First hole band in a continuum model of twisted bilayer WS₂ at 4.5°

Take a moiré period of 4.0 nm and a mass of 0.4 mₑ, rounded so that a wave p = (h, j), in reciprocal vectors 60° apart, costs 313|p|² = 313(h² + hj + j²) meV. Summing over g = (1, 0), (−1, 1), (0, −1), and with illustrative couplings, one valley's holes see −10 Σ cos(g·r + 128°) in layer 1 and −10 Σ cos(g·r − 128°) in layer 2. Tunnelling out of layer 2 multiplies by −6 Σ exp(iq·r), over q = (−1/3, −1/3), (2/3, −1/3), (−1/3, 2/3). Bloch vector k has p = k + G + K in layer 1 and k + G − K in layer 2, with K = (1/3, 1/3). G is any reciprocal vector. With bands E₁(k) ≤ E₂(k) ≤ …, bound the first one's width W and the gap Δ = min E₂ − max E₁, and test whether the band is topological.

Bounds not marked as approximate are rounded outwards (lower ones down, upper ones up), scaled squared distances up and margins down. Percentages and bounds on W and Δ come from the printed numbers.

The potential is at least −29.8 and the tunnelling at most 18 in norm, so H ≥ 313|p|² − 47.8. Using that on the waves beyond a cutoff, in the Schur complement, gives a lower matrix to set against Ritz's. At Γ and ±K, combine each wave with its turns by 120°, which takes (1, 0) to (−1, 1), and by 240°, weighted by 1, ωᵐ and ω²ᵐ, with ω = exp(2πi/3). H conserves this rotation index m, and the waves with |p|² ≤ 1/3 give these small matrices:

k | m | layer: diagonal entry | size of coupling | lowest level ≤ | with more waves
Γ | 0 | 1: 313/3 − 10 cos 128° ≈ 110.49; 2: 313/3 − 10 cos 128° ≈ 110.49 | 12 | 98.5 | [98.4, 98.5]
Γ | 1 | 1: 313/3 − 10 cos 248° ≈ 108.08; 2: 313/3 − 10 cos 248° ≈ 108.08 | 6 | 102.1 | [101.6, 101.7]
Γ | 2 | 1: 313/3 − 10 cos 8° ≈ 94.43; 2: 313/3 − 10 cos 8° ≈ 94.43 | 6 | 88.5 | [88.3, 88.4]
K | 0 | 1: 313/3 − 10 cos 128° ≈ 110.49; 2: 0 | 6√3 | −0.9 | [−1.5, −1.4]
K | 1 | 1: 313/3 − 10 cos 8° ≈ 94.43 | – | 94.5 | [93.7, 93.8]
K | 2 | 1: 313/3 − 10 cos 248° ≈ 108.08 | – | 108.1 | [107.5, 107.6]

Inversion with the layers swapped gives −K the levels of K, with the same m. In the whole zone |k| ≤ 1/√3, and one lower matrix serves for all levels below 100 if the omitted waves lie higher:

waves | omitted waves at least | upper − lower for E₁ and E₂ at the corners
24 | 313(√(13/3) − 1/√3)² − 47.8 ≈ 661 | up to about 0.030

The symmetry k → −k, the rotations and a mirror with complex conjugation leave 1/12 of the zone, a triangle with corners Γ = (0, 0), M = (1/2, 0) and K = (1/3, 1/3). Cut it into cells, and let μ ≤ E₁ be the lower matrix's least eigenvalue. For any point c, μ − 313|k − c|² is concave in k, so its least value at the corners bounds the whole cell. With rounded entries, four triangles give E₁ ≥ −1.6:

corners | μ there | c | 313 × squared distance to c | least difference
Γ, M, (1/6, 1/6) | 88.3, 19.5, 24.1 | (0.36, 0.07) | 50.0, 4.7, 8.8 | 14.8
(1/6, 1/6), (1/3, 1/12), K | 24.1, 17.3, −1.5 | (0.33, 0.33) | 25.1, 18.8, 0.1 | −1.6
(1/3, 1/12), (5/12, 1/6), K | 17.3, 4.9, −1.5 | (0.33, 0.33) | 18.8, 6.3, 0.1 | −1.6
(1/3, 1/12), M, (5/12, 1/6) | 17.3, 19.5, 4.9 | (5/12, 1/6) | 6.6, 6.6, 0 | 4.9

From above, freeze each cell's lowest state at its centre. Its energy is convex in k, so the corners prove E₁ ≤ 97.3:

corners | frozen state's energy there
Γ, (1/4, 0), (1/12, 1/12) | 97.3, 40.9, 57.3
(1/12, 1/12), (1/4, 0), (1/6, 1/6) | 55.9, 42.4, 24.7
(1/6, 1/6), M, K | 24.4, 24.0, −1.0
(1/4, 0), M, (1/6, 1/6) | 41.5, 22.3, 26.0

E₂ is bounded from below like E₁, after adding to the lower matrix a large multiple of the projector on the centre's lowest state, which has rank one. Conversely, E₁ ≤ −1.422 at K, E₁ ≥ 88.303 at Γ and E₂ ≤ 30.522 at M, so Δ ≤ −57.781 and W ≥ 89.725. The slack is the distance to that, as a share of it. Now bisect the worst cell repeatedly, each half keeping its parent's bound if that is better. Here the corner values and distances aren't rounded.

triangles, at most | min E₁ ≥ | max E₁ ≤ | min E₂ ≥ | W ≤ | slack | time
4 | −1.5 | 97.3 | 27.1 | 98.8 | 10% | 70 ms
16 | −1.431 | 88.322 | 30.295 | 89.753 | 0.031% | 0.2 s
64 | −1.431 | 88.322 | 30.521 | 89.753 | 0.031% | 0.6 s

So 89.725 ≤ W ≤ 89.753 and −57.801 ≤ Δ ≤ −57.781 meV. The bands overlap in energy, so these bounds don't show that band 1 is separate, or decide its Chern number.

As the phase varies from its 128°, these are the lowest state's m and the least margin by which it lies below the next:

phase | Γ | K | −K
10° | 0, by 19 | 0, by 96 | 0, by 96
40° | 0, by 12 | 0, by 98 | 0, by 98
70° | 0, by 3.2 | 0, by 98 | 0, by 98
100° | 2, by 5.1 | 0, by 95 | 0, by 95
130° | 2, by 10 | 0, by 95 | 0, by 95
160° | 2, by 5.8 | 0, by 97 | 0, by 97

So bands 1 and 2 touch at Γ between 70 and 100°.